Building a superpotential for the Lennard-Jones (6,3) potential, one function at a time

In the continuum in three dimensions, H = −∇² + V(r) (ħ = 1, mass ½), with V(r) = 150(1/r⁶ − 2/r³). Bound the lowest level E with ℓ = 3 and with ℓ = 6 by factorizing H. Errors are relative to the binding energy.

Bounds are rounded outwards (lower ones down, upper ones up). Errors come from the printed numbers, unless stated otherwise.

For ℓ = 3 and any φ(r), let A = d/dr − 4/r + φ. On reduced radial functions H = A†A + L, where L = V + φ′ + 8φ/r − φ², so E ≥ inf L (Barta), as A†A ≥ 0. If the solution of Au = 0 has a finite norm and energy, it gives the upper bound ⟨L⟩. Maximizing inf L is a convex problem. Of 30 candidate terms, each step adds the one that does best and can be rounded and proved in interval arithmetic, with near ties going to the shorter formula. A few of the others, picked by rank, are compared with it, using unrounded and uncertified optima. The tables give each step's bounds, L at a few radii, and the time to round and prove the lower bound. Errors are measured from the middle of the node count's interval.

1. Alone, r/(25 + r²) leaves an error of 24%. Using r e^(−0.04r²) instead would make it about the same, and using r e^(−0.2r) instead would make it about the same. With φ = 111r/(25 + r²), L = 150/r⁶ − 300/r³ + 999/(25 + r²) − 12543r²/(25 + r²)² ≥ −131, tightest at r ≈ 1.0. Here u = r⁴ (25 + r²)^(−111/2).
2. Adding r e^(−4r²) removes 61% of the error. That gain would be 62% as large with e^(−5r), 11% with 1/r and 6.2% with r/√(0.04 + r²). With φ = 114r/(25 + r²) − 177r e^(−4r²), L = 150/r⁶ − 300/r³ + 1026/(25 + r²) − 13224r²/(25 + r²)² − 1593e^(−4r²) + 1416r²e^(−4r²) + 40356r²e^(−4r²)/(25 + r²) − 31329r²e^(−8r²) ≥ −115.6, tightest at r ≈ 0.98. Here u = r⁴ (25 + r²)⁻⁵⁷ exp(−22.125e^(−4r²)).
3. Adding r e^(−0.04r²) removes 74% of the error. That gain would be 98% as large with r/(4 + r²), 90% with a constant and 79% with 1/r³. With φ = −146r/(25 + r²) − 213r e^(−4r²) + 11.54r e^(−0.04r²), φ′ = 146(5 + r)(r − 5)/(25 + r²)² + 213(8r² − 1)e^(−4r²) + 0.4616(25 − 2r²)e^(−0.04r²) and L ≥ −108.3, tightest at r ≈ 0.85, 1.1 and 3.1.

A validated node count gives −105.74 < E < −105.73.
step | lower | error | upper | error | L(0.8) | L(0.96) | L(1.1) | L(1.2) | L(2) | time
1 | −131 | 24% | 473 | 547% | 13 | −126 | −125 | −111 | −60 | 10 ms
2 | −115.6 | 9.3% | −102.4 | 3.2% | −81.6 | −115.4 | −111.6 | −103.9 | −62.7 | 30 ms
3 | −108.3 | 2.4% | u ∉ L² | – | −104.1 | −107.2 | −108.2 | −105.8 | −85.9 | 40 ms

Refitting without one term multiplies the final unrounded error by 1.8 (r/(25 + r²)), 9.7 (r e^(−4r²)) and 3.8 (r e^(−0.04r²)). At step 3 the dual optimum (uncertified), the lowest-energy distribution that these terms can't rule out, puts probabilities 0.1028, 0.8378, 0.0557 and 0.0037 at r ≈ 0.8545, 1.083, 3.141 and 11.13. Its ⟨r⟩ ≈ 1.21 and ⟨V⟩ ≈ −130 compare with the true 1.10 and −131.

For ℓ = 6, L = V + φ′ + 14φ/r − φ².

1. Alone, r/(4 + r²) leaves an error of 23%. Using r e^(−0.5r) instead would make it about the same, and using r e^(−0.04r²) instead would make it about the same. With φ = 34r/(4 + r²), L = 150/r⁶ − 300/r³ + 510/(4 + r²) − 1224r²/(4 + r²)² ≥ −99.2, tightest at r ≈ 1.0. Here u = r⁷ (4 + r²)⁻¹⁷.
2. Adding e^(−5r) removes 99% of the error. That gain would be 88% as large with r e^(−4r²). With φ = 44.1r/(4 + r²) − 732e^(−5r), L = 150/r⁶ − 300/r³ + 661.5/(4 + r²) − 2033.01r²/(4 + r²)² − 10248e^(−5r)/r + 3660e^(−5r) + 64562.4r e^(−5r)/(4 + r²) − 535824e^(−10r) ≥ −80.8, tightest at r ≈ 0.94 and 1.2. Here u = r⁷ (4 + r²)^(−22.05) exp(−146.4e^(−5r)).
3. Adding r e^(−0.2r) removes 15% of the error. That gain would be 101% as large with r e^(−0.25r²) (a longer formula, which leaves nearly the same error). With φ = 42r/(4 + r²) − 728e^(−5r) + 0.49r e^(−0.2r), L = 150/r⁶ − 300/r³ + 7.35e^(−0.2r) − 0.098r e^(−0.2r) − 0.2401r²e^(−0.4r) + 630/(4 + r²) − 41.16r²e^(−0.2r)/(4 + r²) − 1848r²/(4 + r²)² − 10192e^(−5r)/r + 3640e^(−5r) + 713.44r e^(−5.2r) + 61152r e^(−5r)/(4 + r²) − 529984e^(−10r) ≥ −80.78, tightest at r ≈ 0.96 and 1.2.

A validated node count gives −80.66276 < E < −80.66275.
step | lower | error | upper | error | L(0.8) | L(0.99) | L(1.1) | L(1.3) | L(2) | time
1 | −99.2 | 23% | 18.2 | 123% | 59.8 | −95.8 | −97.4 | −79.7 | −47.9 | 9 ms
2 | −80.8 | 0.17% | −80.6602 | 0.0032% | −75.06 | −80.74 | −80.74 | −80.72 | −78.87 | 40 ms
3 | −80.78 | 0.15% | −80.6596 | 0.0039% | −74.09 | −80.76 | −80.73 | −80.75 | −80.67 | 50 ms

At step 3 the dual optimum (uncertified), the lowest-energy distribution that these terms can't rule out, puts probabilities 0.3716, 0.6207 and 0.0077 at r ≈ 0.9605, 1.236 and 1.839. Its ⟨r⟩ ≈ 1.14 and ⟨V⟩ ≈ −128 compare with the true 1.14 and −128.

These factorizations alone put the excitation energy between 21.6 and 27.7.